Using the spin of an open shell in a 2-RDM bound: 6 electrons in 6 orbitals of triplet para-benzyne with its C6–H10 bond stretched to 1.25 Å

Triplet para-benzyne (C₆H₄, SMILES [c]1cc[c]cc1, with its heavy atoms numbered from the left), with its C6–H10 bond stretched from 1.08 to 1.25 Å. Bond lengths in Å: C4–C5, C1–C6 1.37; C5–C6 1.40. We keep 6 electrons in 6 delocalized ROHF/6-31G orbitals of the triplet, named by their main parts, and freeze the other 34. Filled in the mean field: 1 = σ(C6–H10), 2 = π(C4–C5–C6). Half filled: 3 = sp(C4) − sp(C1), 4 = sp(C4) + sp(C1). Empty: 5 = π*(C1–C6–C5), 6 = σ*(C6–H10).

H = Σ h_pq E_pq + ½ Σ (pq|rs)(E_pq E_rs − δ_qr E_ps), where E_pq = a_p†a_q + b_p†b_q, and a and b annihilate up and down electrons. Our bounds are for this finite model, defined by these rounded integrals, with h_pq = h_qp, (pq|rs) = (qp|rs) = (rs|pq) and all others zero. Repulsion integrals under 4 were replaced by their mean field. All energies are in millihartree.
h11 = −2224, h22 = −1869, h33 = −1588, h44 = −1545, h55 = −1632, h66 = −1528, h13 = −7, h14 = −5, h16 = −180, h25 = 95, h34 = 3, h36 = 9, h46 = −40
(11|11) = 628, (11|22) = 274, (11|33) = 211, (11|44) = 220, (11|55) = 377, (11|66) = 604, (22|22) = 390, (22|33) = 271, (22|44) = 266, (22|55) = 344, (22|66) = 275, (33|33) = 399, (33|44) = 382, (33|55) = 282, (33|66) = 212, (44|44) = 369, (44|55) = 282, (44|66) = 221, (55|55) = 433, (55|66) = 380, (66|66) = 626
(12|12) = 7, (14|14) = 7, (15|15) = 24, (16|16) = 160, (23|23) = 5, (24|24) = 5, (25|25) = 67, (26|26) = 5, (34|34) = 213, (35|35) = 8, (45|45) = 7, (46|46) = 8, (56|56) = 19
(11|13) = 11, (11|14) = −38, (11|16) = 15, (11|25) = −72, (11|34) = −47, (11|46) = 27, (22|13) = 4, (22|14) = 6, (22|16) = 54, (22|25) = 36, (22|34) = 48, (22|36) = −6, (33|13) = −6, (33|14) = 17, (33|16) = 31, (33|34) = 5, (33|36) = 4, (33|46) = −21, (44|13) = −6, (44|14) = 15, (44|16) = 29, (44|34) = −5, (44|36) = 5, (44|46) = −19, (55|16) = 95, (55|25) = −38, (55|34) = −55, (55|46) = −4, (66|13) = 9, (66|14) = −36, (66|25) = −73, (66|34) = −47, (66|36) = −5, (66|46) = 30
(12|15) = −13, (12|26) = 5, (12|56) = −10, (13|16) = −4, (13|34) = 17, (14|16) = 14, (14|25) = 4, (14|46) = −5, (15|26) = −10, (15|35) = 4, (15|56) = 19, (16|25) = −28, (16|34) = −6, (16|36) = 5, (16|46) = −19, (23|24) = 4, (25|34) = 33, (26|56) = −10, (34|36) = −20, (34|46) = 6, (35|45) = −6, (35|56) = 4

How cheaply can we narrow the window on the energy E of the lowest triplet, and how much comes from its spin alone? The variational 2-RDM (two-electron reduced density matrix) lower bound, or bootstrap, is a semidefinite program. Its unknowns are the one- and two-body moments (expectation values), and it minimizes ⟨H⟩ under conditions that the true state meets. The moments that it finds, the minimizer, need not be those of any state. They can be taken real, and averaged over spin rotations and the changes of orbitals' signs that leave H unchanged. For an open shell, averaging over rotations makes the program smaller but the bound weaker. We start with the sum rules ⟨N⟩ = 6, ⟨E_pq N⟩ = 6⟨E_pq⟩ and ⟨S²⟩ = 2, and with ⟨O†O⟩ ≥ 0 for every O that removes two electrons (the P condition), adds two (Q) or moves one (G). Our plan from the start is to take the state with Sz = S in place of the average over rotations. In the first step we compare that with some cheap conditions, and then we set a target for the gap. At each later step we try further conditions, going on to larger ones, up to a limit, if none gains much. We shortlist them by their results, and from that list keep the cheapest that meets the target, or else the cheapest that gains at least two thirds as much as the best.

For orbital 1, say, α1 = a1†a1, β1 = b1†b1, α1′ = 1 − α1, n1 = E11, m1 = 2 − n1, q1 = n1 − 1, S1 is its spin, and z1, s1 and d1 project on zero, single and double occupation. A configuration lists the number of electrons in each orbital. The upper bound comes from a truncated configuration-interaction (CI) trial state, here CI in the configurations 221100, 021102, 201120, 111111, 211110, 121002, 021201, 021120, 121101, 001122, 101121 and 111210, at −7156.616. Its main configurations, with their weights rounded down, are 221100 97.9%, 021102 1.2%, 201120 0.50%, 111111 0.13%, 211110 0.03%, 121002 0.02%. We build several such states with the help of full CI, which is affordable here, and pick one with a small error. Full CI also guides the search, by showing how much is left to gain. Numbers are computed in floating point unless they are called proved. Proved bounds are rounded outwards. Unproved energies and gains can be off by 1 in their last digit, as we round them so that they add up. Working uses the printed numbers, an expectation value given without working uses the unrounded moments, and a 0 may be a small number rounded.

Step 1. P, Q and G give −7159.199, which leaves a gap of 2.583. We show a few of the moments, rounded, in units of 10⁻⁴. We mostly pick ones that differ a lot from the trial state's, or that a test below depends on.
moment | meaning | trial state | minimizer
d5 | π*(C1–C6–C5) doubly occupied | 54 | 87
z2 | π(C4–C5–C6) empty | 52 | 79
S2·S3 | spin correlation of π(C4–C5–C6) and orbital 3 | 0 | 29
S2·S4 | spin correlation of π(C4–C5–C6) and orbital 4 | 0 | 20
S3·S5 | spin correlation of orbital 3 and π*(C1–C6–C5) | 0 | 27
S3·S6 | spin correlation of orbital 3 and σ*(C6–H10) | 1 | −70
E52² | a pair from π(C4–C5–C6) to π*(C1–C6–C5) | −1428 | −1735
Against the trial state, the minimizer changes the terms of H that move no electrons by +4.51. Among the others, it saves most on moving a pair from π(C4–C5–C6) to π*(C1–C6–C5) (−2.06), then an electron from orbital 3 to orbital 4 (−1.30), then two electrons from σ(C6–H10) and π(C4–C5–C6) to π*(C1–C6–C5) and σ*(C6–H10) (−0.90).

In this step we search separately for inequalities that involve the total spin, and reserve up to two numbered tests for them, even if other kinds of test promise more. To find the other numbered tests, we scan thousands of simple inequalities at the minimizer, and pick a few that it breaks, favouring short ones with a large estimated gain.

(1) While π(C4–C5–C6) holds one electron, the other orbitals have spin ½ or 3/2, to make 1 in all. Then S2·S = ½(S² + S2² − (S − S2)²) is 1 or −½. So S2·S ≤ s2.
⟨S2·S⟩ = ⟨¾ s2 + S1·S2 + S2·S3 + S2·S4 + S2·S5 + S2·S6⟩ = ¾(25) + (−7) + 29 + 20 + (−12) + 8 ≈ 57
⟨s2 − S2·S⟩ = 25 − 57 = −32, which is impossible. The trial state gives 16.9. Mixing in 32/48.9 ≈ 65% of the trial state would repair it, so alone it can close at most that much of the gap.

(2) Let T = S2 + S5, the spin of π(C4–C5–C6) and π*(C1–C6–C5), and R = S − T. They must couple to spin 1, so T·S = ½(S² + T² − R²) is 0 if T² = 0, and otherwise has these ranges: T² = ¾, −½ to 1; T² = 2, −1 to 2. So 4 T² − 3 T·S ≥ 0.
⟨T²⟩ = ⟨¾ s2 + ¾ s5 + 2 S2·S5⟩ = ¾(25) + ¾(12) + 2(−12) = 3.75
⟨T·R⟩ = ⟨S1·S2 + S2·S3 + S2·S4 + S2·S6 + S1·S5 + S3·S5 + S4·S5 + S5·S6⟩ = −7 + 29 + 20 + 8 + 5 + 27 + 21 + (−6) = 97
With T·S = T² + T·R, ⟨4 T² − 3 T·S⟩ = ⟨T² − 3 T·R⟩ = 3.75 − 3(97) ≈ −287, which is impossible. The trial state gives 40.

(3) An odd number of electrons in orbital 3 leaves a net spin. With Y = q3 and T = 2 S2 − S3 + 2 S5, Y + 2Tz is odd, so its square is at least 1, and averaging over rotations gives 3Y² + 4T² ≥ 3.
⟨Y²⟩ = ⟨1 − s3⟩ = 10000 − 9985 = 15
⟨T²⟩ = ⟨3 s2 + ¾ s3 + 3 s5 − 4 S2·S3 + 8 S2·S5 − 4 S3·S5⟩ = 3(25) + ¾(9985) + 3(12) − 4(29) + 8(−12) − 4(27) ≈ 7280
⟨3Y² + 4T² − 3⟩ = 3(15) + 4(7280) − 30000 = −835, which is impossible. The trial state gives 159.

Erdahl's T1 condition is ⟨O†O + OO†⟩ ≥ 0 for any sum O of products of three annihilators. The three-body terms cancel. T2 is like T1, but for products of a creator followed by two annihilators. Braces limit O to some orbitals. Three sets in braces give the orbitals for each of O's three factors. We can ask that a few orbitals have a positive reduced density matrix, with only the electron numbers and spins that the other orbitals can complete. Its higher moments are new unknowns, shared with any other condition on those orbitals.
A condition's cost is its number of Lagrange multipliers: one for an equation or inequality, and r(r + 1)/2 for each spin block with r rows, which makes 2034 for P, Q and G. Its least eigenvalue is that of its matrix at the current minimizer, in the moments' units, with a row for each distinct product of operators. Its gain is the rise in the bound when we add it and solve again. A density matrix has a row for each allowed state. Higher moments are chosen to make the least eigenvalue as large as possible, even where kept conditions share them.
Instead of averaging over rotations, we can take the member |ψ⟩ of the multiplet with Sz = S. Its up and down moments are then separate unknowns, the sum rules say that N↑ − 4, N↓ − 2 and S₊ = Σ a_p†b_p annihilate it, and each block has one change in Sz instead of one spin.
To search for good orbitals for a type of condition, we estimate the gains of many choices, solve with up to three of the most promising, and list the best. Other candidates may just take the orbitals of a numbered test. In all we solve with 15 conditions, and list 10.
condition | cost | least eigenvalue | gain
(2) alone | 1 | – | 0.081
(1) alone | 1 | – | 0.022
(1) for every choice of orbitals | 6 | – | 0.047
(2) for every choice of orbitals | 15 | – | 0.117
density matrix of {2,3,5} | 103 | −3.7 | 0.082
T1 on {1,2,5,6} | 220 | −17 | 0.782
density matrix of {1,2,5,6} | 813 | −0.62 | 1.112
T1 on {1,2}{1,2,3,4}{2,3,4,5,6} | 1008 | −65 | 1.231
T2 on {1,4,5,6}†{1,2}{2,5,6} | 1200 | −28 | 0.821
P, Q and G for Sz = S | 5772 | – | 1.479
Taking Sz = S gains most in this table, but we put a low cap on the others' cost. Adding all of T1 instead would gain 2.210 at a cost of 2695. As planned, we take Sz = S from now on, and the gap falls to 1.104. We set a target of 0.3.

Step 2. The unit is now 10⁻⁵.
moment | meaning | trial state | minimizer
z1 | σ(C6–H10) empty | 1300 | 1368
m1m2 | holes in σ(C6–H10) times holes in π(C4–C5–C6) | 172 | 610
m2n5 | holes in π(C4–C5–C6) times electrons in π*(C1–C6–C5) | 2234 | 2677
α3 − β3 | spin density of orbital 3 | 100000 | 99964
α4 − β4 | spin density of orbital 4 | 99935 | 99889

The negative eigenvalues of the whole T1 matrix, over spin orbitals, add up to −1968 in those units, with most weight on products of the orbitals 156 (16%), 125 (15%), 256 (12%) and 126 (12%). Those of T2 add up to −10566, led by 2†16 (7%), 6†25 (7%), 1†25 (6%) and 5†16 (6%).

(4) X = α2′ + β2′ − β5 takes integer values, so X(X − 1) ≥ 0.
⟨½X(X − 1)⟩ = ⟨β5 + α2′β2′ − α2′β5 − β2′β5⟩ = 704 + 625 − 641 − 701 = −13, which is impossible. The trial state gives 22.2.

(5) The spin of π*(C1–C6–C5) can couple to σ(C6–H10) only while that holds one electron, and S1·S5 is −¾ in a singlet and ¼ in a triplet. So S1·S5 ≤ ¼ s1.
⟨¼ s1 − S1·S5⟩ = ¼(117) − 47 = −17.75, which is impossible. The trial state gives 14.2. So alone it can close at most 17.75/31.95 ≈ 56% of the gap.

(6) This tests the amplitude for moving two electrons from σ(C6–H10) and π*(C1–C6–C5) to π(C4–C5–C6) and σ*(C6–H10) with the T1 operators u = a1b5a6, v = a1a5b6 and w = a2a6b6, writing (u,v) for ⟨u†v + vu†⟩.
(u,u) = ⟨α1β5α6 + α1′β5′α6′⟩ = ⟨α1′ − α1′β5 − α1′α6 + β5α6⟩ = 1405 − 170 − 1404 + 169 = 0
(v,v) = ⟨α1α5β6 + α1′α5′β6′⟩ = ⟨α1′ − α1′α5 − α1′β6 + α5β6⟩ = 1405 − 146 − 1327 + 150 = 82
(w,w) = ⟨α2α6β6 + α2′α6′β6′⟩ = ⟨α2′ − α2′α6 − α2′β6 + α6β6⟩ = 689 − 135 − 128 + 1342 = 1768
(u,v) = ⟨−a5†b6†b5a6⟩ = −38
(u,w) = ⟨−a2†b6†b5a1⟩ = −349
(v,w) = ⟨a2†a6†a5a1⟩ = 451
For O = 4u − 2v + w, (O,O) = 16(0) + 4(82) + 1768 − 16(−38) + 8(−349) − 4(451) = −1892, which is impossible. The trial state gives 308.

Spin-resolved P, Q and G count only the part of O|ψ⟩ whose spin equals its Sz = M ≥ 0. With O′ = [S₊, O] and O″ = [S₊, O′], its squared norm is ⟨O†O⟩ − ⟨O′†O′⟩/(2M + 2) + ⟨O″†O″⟩/(2(2M + 2)(2M + 3)).
We solve with 17 conditions, and list 12. From a long list like this one we also drop some at random, but never the best of all.
condition | cost | least eigenvalue | gain
(5) alone | 1 | – | 0.021
(6) with any coefficients | 6 | −96 | 0.171
density matrix of {2,5} | 26 | – | 0.009
(4) for every choice of orbitals | 30 | – | 0.008
T1 on {6}{1,2}{5,6} | 78 | −111 | 0.275
T2 on {1,5} | 116 | −11 | 0.002
density matrix of {2,5,6} | 205 | – | 0.338
density matrices of {1,2,5}, {1,2,6}, {1,5,6} and {2,5,6} | 820 | – | 0.574
spin-resolved P | 906 | −0.27 | 0.000
spin-resolved Q | 906 | −0.82 | 0.000
T2 on {1,5,6}†{1,2}{2,5} | 1020 | −167 | 0.444
spin-resolved G | 3960 | −18 | 0.013
We keep the density matrices of {1,2,5}, {1,2,6}, {1,5,6} and {2,5,6}, and the gap falls to 0.530.

Step 3. The unit is now 10⁻⁴.
moment | meaning | trial state | minimizer
m1m2 | holes in σ(C6–H10) times holes in π(C4–C5–C6) | 17 | 40
m1n5 | holes in σ(C6–H10) times electrons in π*(C1–C6–C5) | 26 | 48
α3 − β3 | spin density of orbital 3 | 10000 | 9994
α4 − β4 | spin density of orbital 4 | 9993 | 9987
E51E62 | electrons from σ(C6–H10) to π*(C1–C6–C5) and from π(C4–C5–C6) to σ*(C6–H10) | 94 | 152

The negative eigenvalues of T1 add up to −109, led by 156 (15%), 126 (12%), 125 (12%) and 256 (10%). Those of T2 add up to −504, led by 2†16 (5%), 5†16 (5%), 1†16 (5%) and 6†16 (4%).

(7) This tests the amplitude for moving two electrons from σ(C6–H10) and π*(C1–C6–C5) to π(C4–C5–C6) and σ*(C6–H10) with the T1 operators u = b1a5b6, v = b1b5a6, w = b2a6b6 and x = b1b4a5.
(u,u) = ⟨β1α5β6 + β1′α5′β6′⟩ = ⟨β1′ − β1′α5 − β1′β6 + α5β6⟩ = 5
(v,v) = ⟨β1β5α6 + β1′β5′α6′⟩ = ⟨β1′ − β1′β5 − β1′α6 + β5α6⟩ = 8
(w,w) = ⟨β2α6β6 + β2′α6′β6′⟩ = ⟨β2′ − β2′α6 − β2′β6 + α6β6⟩ = 178
(x,x) = ⟨β1β4α5 + β1′β4′α5′⟩ = ⟨β1′ − β1′β4 − β1′α5 + β4α5⟩ = 126
(u,v) = ⟨−a5†b6†b5a6⟩ = −4
(u,w) = ⟨a6†b2†b1a5⟩ = 31
(u,x) = ⟨b6†b4β1′ − b6†b4α5⟩ = 20
(v,w) = ⟨−b2†b6†b5b1⟩ = −42
(v,x) = ⟨a6†b5†b4a5⟩ = 0
(w,x) = 0
For O = 7u − 5v − 2w − x, (O,O) = 49(5) + 25(8) + 4(178) + 126 − 70(−4) − 28(31) − 14(20) + 20(−42) + 10(0) + 4(0) = −425, which is impossible. The trial state gives 81.

T2′ extends T2 by letting each of its two squares add its own single annihilators, on any of the same orbitals, to O.
We solve with 15 conditions, and list 11.
condition | cost | least eigenvalue | gain
(7) with any coefficients | 10 | −5.4 | 0.096
T2 on {2,5}†{1,6}{1,6} | 116 | −2.7 | 0.022
T2 on {1,2} | 116 | 4.5 | 0.000
density matrix of {1,4,6} | 205 | – | 0.163
T2′ on {1,2} | 216 | 3.9 | 0.000
T1 on {1,2}{4,6}{5,6} | 462 | −6.3 | 0.136
density matrices of {1,3,4}, {1,4,6}, {2,3,4} and {3,4,6} | 820 | – | 0.184
spin-resolved Q | 906 | −0.23 | 0.002
spin-resolved P | 906 | −0.98 | 0.003
T2 on {1,5,6}†{1,2}{2,5} | 1020 | −6.7 | 0.089
spin-resolved G | 3960 | −0.90 | 0.016
We keep the density matrix of {1,4,6}, and the gap falls to 0.367.

Step 4.
moment | meaning | trial state | minimizer
m1m2 | holes in σ(C6–H10) times holes in π(C4–C5–C6) | 17 | 34
m2n6 | holes in π(C4–C5–C6) times electrons in σ*(C6–H10) | 17 | 34
α3 − β3 | spin density of orbital 3 | 10000 | 9995
α4 − β4 | spin density of orbital 4 | 9993 | 9989
E61² | a pair from σ(C6–H10) to σ*(C6–H10) | −2224 | −2239
Against the trial state, the minimizer changes the terms of H that move no electrons by +0.88. Among the others, it saves most on moving a pair from σ(C6–H10) to σ*(C6–H10) (−0.25), then two electrons from σ(C6–H10) and π(C4–C5–C6) to π*(C1–C6–C5) and σ*(C6–H10) (−0.22), then a pair from π(C4–C5–C6) to π*(C1–C6–C5) (−0.17).

The negative eigenvalues of T1 add up to −88, led by 156 (15%), 126 (14%), 125 (13%) and 256 (12%). Those of T2 add up to −409, led by 2†16 (5%), 6†16 (5%), 5†16 (4%) and 1†16 (4%).

(8) This tests the amplitude for moving two electrons from σ(C6–H10) and π*(C1–C6–C5) to π(C4–C5–C6) and σ*(C6–H10) with the T1 operators u = a1b2b6, v = b1a2b6, w = a1b1b5 and x = b2a4b6.
(u,u) = ⟨α1β2β6 + α1′β2′β6′⟩ = ⟨β6 + α1′β2′ − α1′β6 − β2′β6⟩ = 137 + 11 − 130 − 8 = 10
(v,v) = ⟨β1α2β6 + β1′α2′β6′⟩ = ⟨β6 + β1′α2′ − β1′β6 − α2′β6⟩ = 137 + 9 − 136 − 7 = 3
(w,w) = ⟨α1β1β5 + α1′β1′β5′⟩ = ⟨β5 + α1′β1′ − α1′β5 − β1′β5⟩ = 65 + 133 − 10 − 10 = 178
(x,x) = ⟨β2α4β6 + β2′α4′β6′⟩ = ⟨β2′ − β2′α4 − β2′β6 + α4β6⟩ = 66 − 64 − 8 + 133 = 127
(u,v) = ⟨−a1†b2†b1a2⟩ = −4
(u,w) = ⟨b2†b6†b5b1⟩ = 42
(u,x) = ⟨a4†a1β2′ − a4†a1β6⟩ = 1 − 20 = −19
(v,w) = ⟨−a2†b6†b5a1⟩ = −26
(v,x) = ⟨a4†b2†b1a2⟩ = 0
(w,x) = 0
For O = 7u − 5v − 2w + x, (O,O) = 49(10) + 25(3) + 4(178) + 127 − 70(−4) − 28(42) + 14(−19) + 20(−26) − 10(0) − 4(0) = −278, which is impossible. The trial state gives 73.

We solve with 18 conditions, and list 12.
condition | cost | least eigenvalue | gain
(8) with any coefficients | 10 | −3.6 | 0.043
T2 on {1,2} | 116 | 4.2 | 0.000
density matrix of {1,3,4} | 205 | – | 0.006
T2′ on {1,2} | 216 | 3.6 | 0.000
density matrices of {1,3,4} and {3,4,6} | 410 | – | 0.015
T1 on {1,2}{1,4}{5,6} | 462 | −4.1 | 0.053
T1 on {1,2,5,6} | 620 | −5.0 | 0.116
spin-resolved P | 906 | −0.32 | 0.000
spin-resolved Q | 906 | −0.13 | 0.001
T1 on {1,6}{2,5,6}{1,2,4,5} | 1572 | −6.5 | 0.164
T2 on {2,5}†{1,2,6}{1,5,6} | 1796 | −7.1 | 0.102
spin-resolved G | 3960 | −0.76 | 0.006
We keep T1 on {1,2,5,6}, and the gap falls to 0.251.

That meets the target. All three spin-resolved conditions, in place of our additions, would leave 1.089. Leaving out each addition in turn would lose 0.123, 0.103 and 0.116. For comparison, P, Q and G for Sz = S would leave 0.125 with all of T1 at a cost of 8610, or 0.098 with all of T2′ at a cost of 109632.

For the conditions that we kept, the Lagrange multipliers write H as a constant plus terms with nonnegative expectation values (a sum-of-squares certificate, too long to print). Rounding them and the trial state, checking in exact arithmetic and rounding the result outwards proves −7156.867 ≤ E ≤ −7156.615.
Evaluating the certificate in the trial state shows where the remaining gap is, rounded so as to add up: 0.042 in P, 0.017 in Q, 0.154 in G, 0.017 in the density matrices of {1,2,5}, {1,2,6}, {1,5,6} and {2,5,6}, 0.009 in the density matrix of {1,4,6} and 0.012 in T1 on {1,2,5,6}. Full CI gives −7156.713, so 0.097 of the gap is the trial state's own error.